Supersymmetric fermions on two tetrahedra that share a corner

Spinless fermions may not occupy both ends of a bond, and the bonds are 1–2, 1–3, 1–4, 2–3, 2–4, 3–4, 4–5, 4–6, 4–7, 5–6, 5–7, 6–7. Pᵢ projects on the states with all neighbours of i empty, and H = Σᵢ λᵢ²Pᵢ + Σ λᵢλⱼ(Pᵢc†ᵢcⱼPⱼ + h.c.), the second sum over bonds. Find the lowest eigenvalue E₀, and the particle numbers N at which it occurs, for
  (a) λ = (1, 3, 1, 1, 1, 1, 1)
  (b) λ = (3, 3, 3, 1, 1, 1, 1)
  (c) λ = (1, 1, 1, 1, 1, 1, 1)
  (d) λ = (3, 1, 1, 3, 3, 2, 2)

(a) Q = Σ λᵢcᵢPᵢ has Q² = 0 and QQ† + Q†Q = H. So H ≥ 0, and Q pairs every state of positive energy with one of the other parity. Counting configurations by N gives Witten's index 1 − 7 + 9 = 3, so E₀ = 0. With kets listing the occupied sites, created in ascending order, Q|i⟩ = λᵢ|∅⟩ and
  Q|15⟩ = −|1⟩ + |5⟩; Q|16⟩ = −|1⟩ + |6⟩; Q|17⟩ = −|1⟩ + |7⟩; Q|25⟩ = −|2⟩ + 3|5⟩; Q|26⟩ = −|2⟩ + 3|6⟩; Q|27⟩ = −|2⟩ + 3|7⟩; Q|35⟩ = −|3⟩ + |5⟩; Q|36⟩ = −|3⟩ + |6⟩; Q|37⟩ = −|3⟩ + |7⟩
On N = 1 to 2, Q has the ranks 1, 5, whatever the λ, as rescaling each ket by the product of its λᵢ shows. A sector has as many zero-energy states as configurations, minus the ranks of Q into it and out of it. At N = 1 the number of zero-energy states is 7 − 1 − 5 = 1, namely |1⟩ + 3|2⟩ + |3⟩ − 14|4⟩ + |5⟩ + |6⟩ + |7⟩. On that state Q gives the coefficients 1 + 9 + 1 − 14 + 1 + 1 + 1 on |∅⟩, and Q† gives −1 + 1 on |15⟩, −1 + 1 on |16⟩, −1 + 1 on |17⟩, −3 + 3 on |25⟩, −3 + 3 on |26⟩, −3 + 3 on |27⟩, −1 + 1 on |35⟩, −1 + 1 on |36⟩, −1 + 1 on |37⟩. All these sums vanish. At N = 2 the number of zero-energy states is 9 − 5 = 4, such as |15⟩ − |16⟩ − |35⟩ + |36⟩. On that state Q gives the coefficients −1 + 1 on |1⟩, 1 − 1 on |3⟩, 1 − 1 on |5⟩, −1 + 1 on |6⟩, and Q† finds no free site. All these sums vanish. So E₀ = 0, and it occurs only at N = 1 and 2.

(b) Now
  Q|15⟩ = −|1⟩ + 3|5⟩; Q|16⟩ = −|1⟩ + 3|6⟩; Q|17⟩ = −|1⟩ + 3|7⟩; Q|25⟩ = −|2⟩ + 3|5⟩; Q|26⟩ = −|2⟩ + 3|6⟩; Q|27⟩ = −|2⟩ + 3|7⟩; Q|35⟩ = −|3⟩ + 3|5⟩; Q|36⟩ = −|3⟩ + 3|6⟩; Q|37⟩ = −|3⟩ + 3|7⟩
On N = 1 to 2, Q has the ranks 1, 5. At N = 1 the number of zero-energy states is 7 − 1 − 5 = 1, namely 3|1⟩ + 3|2⟩ + 3|3⟩ − 30|4⟩ + |5⟩ + |6⟩ + |7⟩. On that state Q gives the coefficients 9 + 9 + 9 − 30 + 1 + 1 + 1 on |∅⟩, and Q† gives −3 + 3 on |15⟩, −3 + 3 on |16⟩, −3 + 3 on |17⟩, −3 + 3 on |25⟩, −3 + 3 on |26⟩, −3 + 3 on |27⟩, −3 + 3 on |35⟩, −3 + 3 on |36⟩, −3 + 3 on |37⟩. All these sums vanish. At N = 2 the number of zero-energy states is 9 − 5 = 4, such as |15⟩ − |16⟩ − |25⟩ + |26⟩. On that state Q gives the coefficients −1 + 1 on |1⟩, 1 − 1 on |2⟩, 3 − 3 on |5⟩, −3 + 3 on |6⟩, and Q† finds no free site. All these sums vanish. So E₀ = 0, and it occurs only at N = 1 and 2.

(c) Now
  Q|15⟩ = −|1⟩ + |5⟩; Q|16⟩ = −|1⟩ + |6⟩; Q|17⟩ = −|1⟩ + |7⟩; Q|25⟩ = −|2⟩ + |5⟩; Q|26⟩ = −|2⟩ + |6⟩; Q|27⟩ = −|2⟩ + |7⟩; Q|35⟩ = −|3⟩ + |5⟩; Q|36⟩ = −|3⟩ + |6⟩; Q|37⟩ = −|3⟩ + |7⟩
On N = 1 to 2, Q has the ranks 1, 5. At N = 1 the number of zero-energy states is 7 − 1 − 5 = 1, namely |1⟩ + |2⟩ + |3⟩ − 6|4⟩ + |5⟩ + |6⟩ + |7⟩. On that state Q gives the coefficients 1 + 1 + 1 − 6 + 1 + 1 + 1 on |∅⟩, and Q† gives −1 + 1 on |15⟩, −1 + 1 on |16⟩, −1 + 1 on |17⟩, −1 + 1 on |25⟩, −1 + 1 on |26⟩, −1 + 1 on |27⟩, −1 + 1 on |35⟩, −1 + 1 on |36⟩, −1 + 1 on |37⟩. All these sums vanish. At N = 2 the number of zero-energy states is 9 − 5 = 4, such as |15⟩ − |16⟩ − |25⟩ + |26⟩. On that state Q gives the coefficients −1 + 1 on |1⟩, 1 − 1 on |2⟩, 1 − 1 on |5⟩, −1 + 1 on |6⟩, and Q† finds no free site. All these sums vanish. So E₀ = 0, and it occurs only at N = 1 and 2.

(d) Now
  Q|15⟩ = −3|1⟩ + 3|5⟩; Q|16⟩ = −2|1⟩ + 3|6⟩; Q|17⟩ = −2|1⟩ + 3|7⟩; Q|25⟩ = −3|2⟩ + |5⟩; Q|26⟩ = −2|2⟩ + |6⟩; Q|27⟩ = −2|2⟩ + |7⟩; Q|35⟩ = −3|3⟩ + |5⟩; Q|36⟩ = −2|3⟩ + |6⟩; Q|37⟩ = −2|3⟩ + |7⟩
On N = 1 to 2, Q has the ranks 1, 5. At N = 1 the number of zero-energy states is 7 − 1 − 5 = 1, namely 9|1⟩ + 3|2⟩ + 3|3⟩ − 28|4⟩ + 9|5⟩ + 6|6⟩ + 6|7⟩. On that state Q gives the coefficients 27 + 3 + 3 − 84 + 27 + 12 + 12 on |∅⟩, and Q† gives −27 + 27 on |15⟩, −18 + 18 on |16⟩, −18 + 18 on |17⟩, −9 + 9 on |25⟩, −6 + 6 on |26⟩, −6 + 6 on |27⟩, −9 + 9 on |35⟩, −6 + 6 on |36⟩, −6 + 6 on |37⟩. All these sums vanish. At N = 2 the number of zero-energy states is 9 − 5 = 4, such as 2|15⟩ − 3|16⟩ − 6|25⟩ + 9|26⟩. On that state Q gives the coefficients −6 + 6 on |1⟩, 18 − 18 on |2⟩, 6 − 6 on |5⟩, −9 + 9 on |6⟩, and Q† finds no free site. All these sums vanish. So E₀ = 0, and it occurs only at N = 1 and 2.